The low levels of HeH₅⁶⁺ as a square umbrella

Nucleus 1 (charge 2) is at (0,0,0); nuclei 2–5 (charge 1) are at height z = −1.5, 1.75 from the z axis, at azimuths 0°, 90°, 180° and 270°; nucleus 6 (charge 1) is at (0,0,1.5). They are held fixed. An electron in ℝ³, at distances r₁, …, r₆ from them, has H = −½Δ − 2/r₁ − 1/r₂ − … − 1/r₆ in atomic units. Which levels lie below −1.71125, and in what order?

Bounds are rounded outwards (lower ones down, upper ones up). Gaps come from the printed bounds.

The point group C₄v makes the sites within {2–5} equivalent. Its 5 symmetry sectors are named here by a function that belongs to each, about the centroid, (s) being the invariant one and φ the azimuth; (x,y) is 2-fold. The second level of (s) is called 2(s). One s orbital on each of the 6 sites spans 3×(s), (x,y) and (x²−y²), and the 18 p orbitals span 4×(s), 5×(x,y), (xy), 2×(x²−y²) and (sin 4φ).

The table gives the distances Rᵢⱼ and, from their unrounded values, the potential of the other charges Zⱼ and ⟨H⟩ (rounded up) in each nucleus's own 1s orbital.
site | to 1 | to 2 | to 3 | to 4 | to 5 | to 6 | Σ Zⱼ/Rᵢⱼ | 1s energy
1 | 0 | 2.30 | 2.30 | 2.30 | 2.30 | 1.5 | 2.40 | −4.39
2 | 2.30 | 0 | 2.47 | 3.5 | 2.47 | 3.47 | 2.25 | −2.69
6 | 1.5 | 3.47 | 3.47 | 3.47 | 3.47 | 0 | 2.49 | −2.81

By Birman–Schwinger, the levels below −(1.85)²/2 are as many as the eigenvalues above 1.85 of Σ ZᵢPᵢₙ/n, where Zᵢ is site i's charge and Pᵢₙ projects on its shell n of Sturmians (hydrogen orbitals with exponent 1.85) in the inner product of −½Δ + 1.71125. Past shell N, replacing 1/n by 0 can only lower that count, and by 1/(N+1) only raise it. The larger count is finite once 7/(N+1) < 1.85, from N = 3 on. Interval arithmetic gives these numbers of levels in each sector, and of states in all:
N | (s) | (x,y) | (xy) | (x²−y²) | others | states | time
2 | ≥1 | ≥0 | ≥0 | ≥0 | ≥0 | ≥1 | 20 ms
3 | 2–13 | 1–9 | 0–3 | 0–5 | 0–1 | 4–40 | 60 ms
4 | 3–7 | 1–4 | 0–1 | 0–1 | 0 | 5–17 | 60 ms
6 | 4–5 | 2 | 1 | 1 | 0 | 10–11 | 0.1 s
8 | 5 | 2 | 1 | 1 | 0 | 11 | 0.3 s
So exactly 11 states, not counting spin, lie below −1.71125.

Moving the exponent from 1.85 until a count changes encloses each level E.
level | N=4 (0.3 s) | N=8 (0.9 s) | N=12 (8.0 s) | functions | last gap/(−E)
1(s) | [−4.83, −3.75] | [−4.47, −4.32] | [−4.425, −4.379] | 612 | 1%
2(s) | [−3.18, −2.51] | [−3.053, −3.016] | [−3.043, −3.031] | 612 | 0.4%
3(s) | [−2.99, −1.81] | [−2.61, −2.50] | [−2.579, −2.548] | 612 | 1%
4(s) | [−2.25, −1.46] | [−2.042, −2.017] | [−2.0351, −2.0289] | 612 | 0.3%
5(s) | [−2.16, −1.12] | [−1.834, −1.757] | [−1.813, −1.792] | 612 | 1%
1(x,y) | [−2.90, −2.34] | [−2.786, −2.762] | [−2.7791, −2.7725] | 972 | 0.2%
2(x,y) | [−2.33, −1.44] | [−2.116, −2.085] | [−2.1085, −2.1010] | 972 | 0.4%
1(xy) | [−1.97, −1.34] | [−1.8877, −1.8818] | [−1.88676, −1.88589] | 444 | 0.05%
1(x²−y²) | [−2.57, −1.54] | [−2.281, −2.227] | [−2.266, −2.248] | 522 | 0.8%
Of 25 pairs of levels in different sectors, these columns order 9, 25 and 25. N = 12 proves 1(s) < 2(s) < 1(x,y) < 3(s) < 1(x²−y²) < 2(x,y) < 4(s) < 1(xy) < 5(s). For the ground level, the first table's −4.39 is a better ceiling.

The first excitation, to 2(s), costs between 1.34 and 1.40.

With all lengths times 2, N = 12 gives 1(s) in [−3.29, −3.09], 2(s) in [−1.846, −1.827], 1(x,y) in [−1.725, −1.708], 3(s) in [−1.810, −1.757], 1(x²−y²) in [−1.613, −1.570], 2(x,y) in [−1.561, −1.531], 4(s) in [−1.531, −1.469], 1(xy) in [−1.2815, −1.2799] and 5(s) in [−1.421, −1.379]. So on the way 1(x,y) crosses 3(s) and 1(xy) crosses 5(s).